Covering a molecule with small reduced density matrices: 5 electrons in 7 orbitals of the radical [CH3][Ca]

The radical CH₃Ca (SMILES [CH3][Ca]). Its heavy atoms lie along y. Bond lengths in Å: C–Ca 2.34; C–H5 1.10. We keep 5 electrons in 7 localized ROHF/def2-SVP orbitals of the doublet, and freeze the other 24. Filled in the mean field: 1 = σ(C–H5), 2 = σ(C–Ca). Half filled: 3 = s(Ca). Empty: 4 = px(Ca), 5 = pz(Ca), 6 = sp(Ca), 7 = σ*(C–H5).

H = Σ h_pq E_pq + ½ Σ (pq|rs)(E_pq E_rs − δ_qr E_ps), where E_pq = a_p†a_q + b_p†b_q, and a and b annihilate up and down electrons. Our bounds are for this finite model, defined by these rounded integrals, with h_pq = h_qp, (pq|rs) = (qp|rs) = (rs|pq) and all others zero. Repulsion integrals under 6 were replaced by their mean field. All energies are in millihartree.
h11 = −2186, h22 = −1840, h33 = −829, h44 = −834, h55 = −841, h66 = −919, h77 = −1354, h12 = −113, h13 = 1, h14 = 36, h15 = 62, h16 = 56, h17 = −156, h23 = 136, h25 = −13, h26 = 156, h27 = −34, h35 = −16, h36 = −147, h37 = 18, h46 = −18, h47 = −4, h56 = −31, h57 = 6, h67 = 61
(11|11) = 669, (11|22) = 403, (11|33) = 143, (11|44) = 168, (11|55) = 172, (11|66) = 233, (11|77) = 623, (22|22) = 525, (22|33) = 179, (22|44) = 207, (22|55) = 207, (22|66) = 276, (22|77) = 418, (33|33) = 230, (33|44) = 214, (33|55) = 214, (33|66) = 195, (33|77) = 144, (44|44) = 241, (44|55) = 211, (44|66) = 206, (44|77) = 168, (55|55) = 241, (55|66) = 206, (55|77) = 171, (66|66) = 225, (66|77) = 237, (77|77) = 635
(12|12) = 25, (16|16) = 6, (17|17) = 149, (23|23) = 12, (26|26) = 31, (27|27) = 25, (34|34) = 43, (35|35) = 43, (36|36) = 28, (45|45) = 15, (46|46) = 22, (56|56) = 22, (67|67) = 6
(11|12) = 9, (11|14) = −22, (11|15) = −38, (11|16) = −24, (11|17) = −9, (11|23) = −44, (11|25) = 6, (11|26) = −50, (11|27) = 23, (11|35) = 8, (11|36) = 37, (11|37) = −9, (11|46) = 9, (11|56) = 15, (11|67) = 6, (22|12) = 27, (22|14) = −7, (22|15) = −12, (22|16) = −16, (22|17) = 86, (22|23) = −57, (22|26) = −60, (22|36) = 43, (22|57) = −6, (33|17) = 10, (33|23) = 9, (33|36) = −23, (44|12) = 6, (44|17) = 12, (44|26) = 10, (55|12) = 7, (55|17) = 10, (55|26) = 10, (66|12) = 10, (66|17) = 26, (66|23) = −10, (66|26) = −7, (66|36) = 9, (77|14) = −20, (77|15) = −35, (77|16) = −22, (77|23) = −48, (77|26) = −59, (77|27) = 12, (77|35) = 6, (77|36) = 39, (77|37) = −7, (77|46) = 7, (77|56) = 11, (77|67) = 9
(12|17) = 11, (12|27) = 18, (12|67) = −7, (15|26) = 6, (16|27) = −6, (17|23) = −14, (17|26) = −26, (17|27) = −14, (17|36) = 8, (17|47) = −8, (17|56) = −7, (17|57) = −13, (17|67) = −6, (23|26) = 14, (23|36) = −9, (24|34) = 11, (24|46) = 9, (25|35) = 11, (25|56) = 9, (27|56) = 6, (27|67) = −8, (34|46) = 15, (35|56) = 15

We want to raise a lower bound on the energy E of the lowest doublet by treating small clusters of orbitals exactly. Which clusters should they be, and how much does it matter that they agree where they overlap? The variational 2-RDM (two-electron reduced density matrix) lower bound, or bootstrap, is a semidefinite program. Its unknowns are the one- and two-body moments (expectation values), and it minimizes ⟨H⟩ under conditions that the true state meets. The moments that it finds, the minimizer, need not be those of any state. They can be taken real, and averaged over spin rotations. For an open shell, averaging over rotations makes the program smaller but the bound weaker. We start with the sum rules ⟨N⟩ = 5, ⟨E_pq N⟩ = 5⟨E_pq⟩ and ⟨S²⟩ = ¾, and with ⟨O†O⟩ ≥ 0 for every O that removes two electrons (the P condition), adds two (Q) or moves one (G). At each step we try several further conditions, and keep the cheapest that gains at least two thirds as much as the best.

For orbital 1, say, α1 = a1†a1, β1 = b1†b1, α1′ = 1 − α1, n1 = E11, m1 = 2 − n1, q1 = n1 − 1, S1 is its spin, and s1 and d1 project on single and double occupation. A configuration lists the number of electrons in each orbital. The upper bound comes from a trial state, here the lowest doublet eigenvector, at −5511.679. Its main configurations, with their weights rounded down, are 2210000 98.0%, 0210002 0.75%, 2120000 0.24%, 2110010 0.22%, 2010020 0.13%, 2102000 0.13%. Numbers are computed in floating point unless they are called proved. Proved bounds are rounded outwards. Unproved energies and gains can be off by 1 in their last digit, as we round them so that they add up. Working uses the printed numbers, an expectation value given without working uses the unrounded moments, and a 0 may be a small number rounded.

Step 1. P, Q and G give −5513.719, which leaves a gap of 2.040. We show a few of the moments, rounded, in units of 10⁻⁴. We mostly pick ones that differ a lot from the trial state's, or that a test below depends on.
moment | meaning | trial state | minimizer
d7 | σ*(C–H5) doubly occupied | 82 | 90
m2 | holes in σ(C–Ca) | 137 | 209
m2n7 | holes in σ(C–Ca) times electrons in σ*(C–H5) | 32 | 121
S1·S3 | spin correlation of σ(C–H5) and s(Ca) | 0 | 31
S3·S7 | spin correlation of s(Ca) and σ*(C–H5) | 0 | 26
E62 | an electron from σ(C–Ca) to sp(Ca) | 235 | 260
E72² | a pair from σ(C–Ca) to σ*(C–H5) | −297 | −554
Against the trial state, the minimizer changes the terms of H that move no electrons by +3.45. Among the others, it saves most on moving an electron from σ(C–Ca) to sp(Ca) (−0.66), then a pair from σ(C–Ca) to σ*(C–H5) (−0.64), then a pair from σ(C–H5) to σ*(C–H5) (−0.63).

Erdahl's T1 condition is ⟨O†O + OO†⟩ ≥ 0 for any sum O of products of three annihilators. The three-body terms cancel. T2 is like T1, but for products of a creator followed by two annihilators. The negative eigenvalues of the whole T1 matrix, over spin orbitals, add up to −488 in those units, with most weight on products of the orbitals 127 (23%), 137 (18%), 126 (7%) and 226 (5%). Those of T2 add up to −3014, led by 6†26 (4%), 6†36 (4%), 6†17 (3%) and 7†17 (3%).

To find the numbered tests, we scan thousands of simple inequalities at the minimizer, and pick a few that it breaks, favouring short ones with a large estimated gain.

(1) X = β3 + α7 − α1′ takes integer values, so X(X − 1) ≥ 0.
⟨½X(X − 1)⟩ = ⟨α1′ − α1′β3 − α1′α7 + β3α7⟩ = 97 − 53 − 92 + 31 = −17, which is impossible. The trial state gives 3.2.

(2) The spin of s(Ca) can couple to σ*(C–H5) only while that holds one electron, and S3·S7 is −¾ in a singlet and ¼ in a triplet. So S3·S7 ≤ ¼ s7.
⟨¼ s7 − S3·S7⟩ = ¼(9) − 26 = −23.75, which is impossible. The trial state gives 3.8.

We can ask that a few orbitals have a positive reduced density matrix, with only the electron numbers and spins that the other orbitals can complete. Its higher moments are new unknowns, shared with any other condition on those orbitals.
A condition's cost is its number of Lagrange multipliers: one for an equation or inequality, and r(r + 1)/2 for each spin block with r rows, which makes 3724 for P, Q and G. Its least eigenvalue is that of its matrix at the current minimizer, in the moments' units, with a row for each distinct product of operators. Its gain is the rise in the bound when we add it and solve again. A density matrix has a row for each allowed state. Higher moments are chosen to make the least eigenvalue as large as possible, even where kept conditions share them.
We rank the small sets of orbitals by an estimate of their gain, and try the leading ones and a few others. Once we have kept two sets of four orbitals, we rank only sets of three, and try a set of four only if a test points to it or it was a runner-up in the last step.
condition | cost | least eigenvalue | gain
density matrix of {3,7} | 15 | −12 | 0.062
density matrix of {1,2,7} | 104 | −1.6 | 0.565
density matrix of {1,3,7} | 104 | −4.1 | 0.299
density matrix of {1,5,7} | 104 | −0.68 | 0.137
density matrix of {2,3,6} | 104 | −2.0 | 0.491
density matrix of {1,2,3,7} | 847 | −1.4 | 1.026
density matrix of {1,3,6,7} | 847 | −1.3 | 0.687
We keep the density matrix of {1,2,3,7}, and the gap falls to 1.014.

T2′ extends T2 by letting each of its two squares add its own single annihilators, on any of the same orbitals, to O. Braces limit O to some orbitals. Doublet or quartet limits O to that spin. An independent density matrix keeps its higher moments to itself, which matters only if it has two or more orbitals in common with another. Three-positivity is ⟨O†O⟩ ≥ 0 for every O with terms of degree one and three, with the three-body moments as new unknowns.
How much of that density matrix was needed? Each of these follows from it, and is tried in its place.
condition | cost | least eigenvalue | gain | part of its gain
T1 on {1,2,3,7} | 220 | −45 | 0.575 | 56%
quartet T2 on {1,2,3,7} | 300 | −9.1 | 0.248 | 24%
density matrices of {1,2,3}, {1,2,7}, {1,3,7} and {2,3,7} | 416 | −4.1 | 0.844 | 82%
independent density matrices of {1,2,3}, {1,2,7}, {1,3,7} and {2,3,7} | 416 | – | 0.830 | 81%
T2′ on {1,2,3,7} | 2928 | −45 | 0.765 | 75%
T1 on {1,2,3,7} plus T2′ on {1,2,3,7} | 3148 | – | 0.788 | 77%
three-positivity on {1,2,3,7} | 5732 | −38 | 0.971 | 95%

Step 2.
moment | meaning | trial state | minimizer
d6 | sp(Ca) doubly occupied | 14 | 29
m2 | holes in σ(C–Ca) | 137 | 179
m2n6 | holes in σ(C–Ca) times electrons in sp(Ca) | 100 | 148
q3n6 | excess electrons in s(Ca) times electrons in sp(Ca) | 3 | −20
E62² | a pair from σ(C–Ca) to sp(Ca) | −738 | −880

(3) W = 2 S3·S6 + S2·S6 vanishes unless sp(Ca) has an unpaired electron. If only orbital 3 has one too, W ≥ −3/2, and if only 2 has, W ≥ −¾. If both have, W is ¾ in the quartet and −¾ ± ½√3 in the doublets. So, rounding down, W ≥ −(13/8) s6.
⟨(13/8) s6 + 2 S3·S6 + S2·S6⟩ = (13/8)(27) + 2(−27) + (−7) ≈ −17.1, which is impossible. The trial state gives 25.6.

(4) X = α3 + β3 + α4 + α5 + β6 − 1 takes integer values, so X(X − 1) ≥ 0.
⟨½X(X − 1)⟩ = ⟨1 − α3 − β3 − α4 − α5 − β6 + α3β3 + α3α4 + β3α4 + α3α5 + β3α5 + α3β6 + β3β6 + α4α5 + α4β6 + α5β6⟩ = 10000 − 5006 − 5006 − 19 − 20 − 43 + 44 + 2 + 1 + 2 + 1 + 25 + 7 + 0 + 2 + 2 = −8, which is impossible. The trial state gives 3.5.

condition | cost | least eigenvalue | gain if independent | gain
density matrix of {2,3,4} | 104 | −0.30 | 0.016 | 0.029
density matrix of {2,3,6} | 104 | −1.2 | 0.316 | 0.354
density matrix of {3,4,6} | 104 | −0.51 | – | 0.041
density matrix of {3,5,6} | 104 | −0.53 | – | 0.049
density matrix of {2,3,4,6} | 847 | −0.39 | 0.328 | 0.364
density matrix of {2,3,5,6} | 847 | −0.40 | 0.353 | 0.389
density matrix of {3,4,5,6} | 847 | −0.19 | – | 0.153
We keep the density matrix of {2,3,6}, and the gap falls to 0.660.

Step 3.
moment | meaning | trial state | minimizer
d5 | pz(Ca) doubly occupied | 14 | 17
m2 | holes in σ(C–Ca) | 137 | 161
n6 | electrons in sp(Ca) | 69 | 83
S5·S7 | spin correlation of pz(Ca) and σ*(C–H5) | 0 | 2
E61E72 | electrons from σ(C–H5) to sp(Ca) and from σ(C–Ca) to σ*(C–H5) | −135 | −74

The negative eigenvalues of T1 add up to −86, led by 127 (27%), 157 (13%), 126 (10%) and 167 (7%). Those of T2 add up to −500, led by 7†17 (4%), 6†17 (4%), 7†27 (3%) and 5†57 (3%).

(5) W = S1·S5 − 3 S5·S7 vanishes unless pz(Ca) has an unpaired electron. If only orbital 1 has one too, W ≥ −¾, and if only 7 has, W ≥ −¾. If both have, W is −½ in the quartet and ½ ± ½√13 in the doublets. So, rounding down, W ≥ −(11/8) s5.
⟨(11/8) s5 + S1·S5 − 3 S5·S7⟩ = (11/8)(2) + (−3) − 3(2) = −6.25, which is impossible. The trial state gives 2.1.

condition | cost | least eigenvalue | gain if independent | gain
density matrix of {1,5,7} | 104 | −0.29 | 0.018 | 0.020
density matrix of {1,6,7} | 104 | −0.18 | 0.049 | 0.065
density matrix of {2,5,7} | 104 | −0.29 | 0.016 | 0.016
density matrix of {1,2,6,7} | 847 | −0.16 | 0.216 | 0.232
density matrix of {1,5,6,7} | 847 | −0.12 | 0.116 | 0.132
density matrix of {2,3,4,6} | 847 | −0.02 | 0.008 | 0.010
density matrix of {2,3,5,6} | 847 | −0.07 | 0.033 | 0.035
The last addition has cut the gain of the density matrix of {2,3,4,6} from 0.364 to 0.010. We keep the density matrix of {1,2,6,7}, and the gap falls to 0.428.

Step 4. The unit is now 10⁻⁵.
moment | meaning | trial state | minimizer
d5 | pz(Ca) doubly occupied | 140 | 158
m2 | holes in σ(C–Ca) | 1369 | 1502
n5n7 | electrons in pz(Ca) times electrons in σ*(C–H5) | 7 | 120
S1·S5 | spin correlation of σ(C–H5) and pz(Ca) | −10 | −27
E71E62 | electrons from σ(C–H5) to σ*(C–H5) and from σ(C–Ca) to sp(Ca) | 5880 | 6224
Against the trial state, the minimizer changes the terms of H that move no electrons by +0.95. Among the others, it saves most on moving two electrons from σ(C–H5) and σ(C–Ca) to sp(Ca) and σ*(C–H5) (−0.21), then two electrons from σ(C–H5) and σ(C–Ca) to pz(Ca) and sp(Ca) (−0.20), then a pair from σ(C–H5) to σ*(C–H5) (−0.15).

(6) The spin of pz(Ca) can't pair fully with σ(C–H5) and σ(C–Ca) at once. They have spin j ≤ 1, and its product with a spin ½ is at least −(j + 1)/2. So S5·(S1 + S2) ≥ −s5.
⟨s5 + S1·S5 + S2·S5⟩ = 20 + (−27) + (−10) = −17, which is impossible. The trial state gives 6.4.

condition | cost | least eigenvalue | gain if independent | gain
density matrix of {1,2,5} | 104 | −0.91 | 0.007 | 0.008
density matrix of {1,3,5} | 104 | −0.97 | 0.007 | 0.007
density matrix of {1,5,7} | 104 | −2.8 | 0.012 | 0.013
density matrix of {2,3,4} | 104 | −0.41 | 0.002 | 0.004
density matrix of {1,5,6,7} | 847 | −0.94 | 0.033 | 0.049
We keep the density matrix of {1,5,6,7}, and the gap falls to 0.379.

In one more step we solve with 5 conditions, but the one that we would keep narrows the gap by only 1%. We stop without it.

These four additions cost 2645. Leaving out each addition in turn would lose 0.167, 0.326, 0.149 and 0.049. For comparison, P, Q and G would leave 0.667 with the density matrices of all triples at a cost of 3640, or 0.665 with all of T1 at a cost of 6958, or 0.036 with all of T2′ at a cost of 74781.

For the member of the multiplet with Sz = S, which S₊ annihilates, instead of the average over rotations, P, Q and G alone would cost 10675 and leave an energy gap of 0.982.

For the conditions that we kept, the Lagrange multipliers write H as a constant plus terms with nonnegative expectation values (a sum-of-squares certificate, too long to print). Rounding them and the trial state, checking in exact arithmetic and rounding the result outwards proves −5512.059 ≤ E ≤ −5511.679.
Evaluating the certificate in the trial state shows where the remaining gap is, rounded so as to add up: 0.037 in P, 0.011 in Q, 0.162 in G, 0.047 in the density matrix of {1,2,3,7}, 0.055 in the density matrix of {2,3,6}, 0.043 in the density matrix of {1,2,6,7} and 0.024 in the density matrix of {1,5,6,7}.